A particle in a polyiamond of 23 triangles

·· ·· ▲A ▼B ▲C ▼D ▲E ▼F ▲G
·· ▲H ▼I ▲J ▼K ▲L ▼M ▲N ▼O
▲P ▼Q ▲R ▼S ▲T ▼U ▲V ▼W ··

These equilateral triangles of side 1 are joined along their common edges. Bound the lowest eigenvalue λ₁ of the continuum −∇² with hard walls. How fast do the bounds converge?

Bounds are rounded outwards (lower ones down, upper ones up), and the tabulated levels μ are rounded down. Gaps and errors come from the printed numbers.

The area is 23√3/4, so Faber–Krahn gives λ₁ ≥ 1.824. Along the three lattice directions, chord lengths ℓ are at most (4, 3, 3) in A, B, C, D, E, I, J, K, L, M, N, S, T, U, V and W; (4, 3, 2) in F, G, H, O, Q and R; (4, 3, 1) in P. Each chord costs at least π²/ℓ², |∇ψ|² is 2/3 of the three squared derivatives' sum, and no triangle has a smaller Σ1/ℓ² than the first, so λ₁ ≥ (2π²/3)(1/16 + 1/9 + 1/9) ≥ 1.873.

Crouzeix–Raviart functions are linear on each triangle and match only at edge midpoints. Their lowest level μ obeys μu = 16u − 4s, where s sums u over the other edges of an edge's two triangles. By Collatz–Wielandt, the largest s/u for any positive u on the 28 inner edges bounds μ from below:

edge | u | s | s/u ≤
AB | 19 | 30 + 36 = 66 | 3.474
AI | 30 | 19 + 30 + 55 = 104 | 3.467
BC | 36 | 19 + 40 + 66 = 125 | 3.473
CD | 40 | 36 + 66 + 36 = 138 | 3.450
CK | 66 | 36 + 40 + 74 + 80 = 230 | 3.485
DE | 36 | 40 + 30 + 55 = 125 | 3.473
EF | 30 | 36 + 55 + 13 = 104 | 3.467
EM | 55 | 36 + 30 + 73 + 53 = 192 | 3.491
FG | 13 | 30 + 12 = 42 | 3.231
GO | 12 | 13 + 27 = 40 | 3.334
HI | 30 | 30 + 17 + 55 = 102 | 3.400
HQ | 17 | 30 + 10 + 17 = 57 | 3.353
IJ | 55 | 30 + 30 + 74 + 57 = 191 | 3.473
JK | 74 | 66 + 55 + 57 + 80 = 258 | 3.487
JS | 57 | 55 + 74 + 32 + 37 = 198 | 3.474
KL | 80 | 66 + 74 + 73 + 66 = 279 | 3.488
LM | 73 | 55 + 80 + 66 + 53 = 254 | 3.480
LU | 66 | 80 + 73 + 40 + 36 = 229 | 3.470
MN | 53 | 55 + 73 + 27 + 29 = 184 | 3.472
NO | 27 | 12 + 53 + 29 = 94 | 3.482
NW | 29 | 53 + 27 + 19 = 99 | 3.414
PQ | 10 | 17 + 17 = 34 | 3.400
QR | 17 | 17 + 10 + 32 = 59 | 3.471
RS | 32 | 57 + 17 + 37 = 111 | 3.469
ST | 37 | 57 + 32 + 40 = 129 | 3.487
TU | 40 | 66 + 37 + 36 = 139 | 3.475
UV | 36 | 66 + 40 + 19 = 125 | 3.473
VW | 19 | 29 + 36 = 65 | 3.422

So μ ≥ 16 − 4×192/55 = 112/55, from EM. Liu's bound 1/λ₁ ≤ 1/μ + (0.1893h)² allows for what such functions miss on triangles of side h. With h = 1 it gives λ₁ ≥ 1.897. From above, take a continuous piecewise linear ψ with these values on the lattice with h = 1/2, where dots lie on the wall:

             ·   ·   ·   ·   ·   ·   ·
           ·   6   9  10   9   7   4   ·
         ·   8  14  17  17  14   9   4   ·
       ·   7  14  18  20  18  13   7   ·
     ·   4  10  14  17  17  13   7   ·
   ·   2   4   7   9  10   9   6   ·
 ·   ·   ·   ·   ·   ·   ·   ·   ·

With Σψ² = 4480 and Σψψ′ = 11666 over neighbouring pairs, λ₁ ≤ 32(13440 − 11666)/(13440 + 11666) ≤ 2.262. On finer meshes, the same two methods give:

h | edges | μ | lower | upper | gap/upper | time
1/2 | 125 | 2.1582 | 2.1172 | 2.2520 | 6.0% | 10 ms
1/4 | 526 | 2.174169 | 2.16363 | 2.19824 | 1.6% | 30 ms
1/8 | 2156 | 2.178484 | 2.175830 | 2.184585 | 0.40% | 60 ms
1/16 | 8728 | 2.1796038 | 2.178939 | 2.181142 | 0.10% | 0.6 s (also bounding λ₂ to λ₅)

Given λ₂ ≥ 4.21 from the last mesh, Lehmann–Goerisch with 909 quartic functions narrows this to 2.1799865 ≤ λ₁ ≤ 2.1799872.

Against λ₁ ≈ 2.179987, halving h divides the lower bound's error by 3.84, 3.93 and 3.97 in turn, and the upper bound's by 3.95, 3.97 and 3.98. With no re-entrant corner, the factor should tend to 4.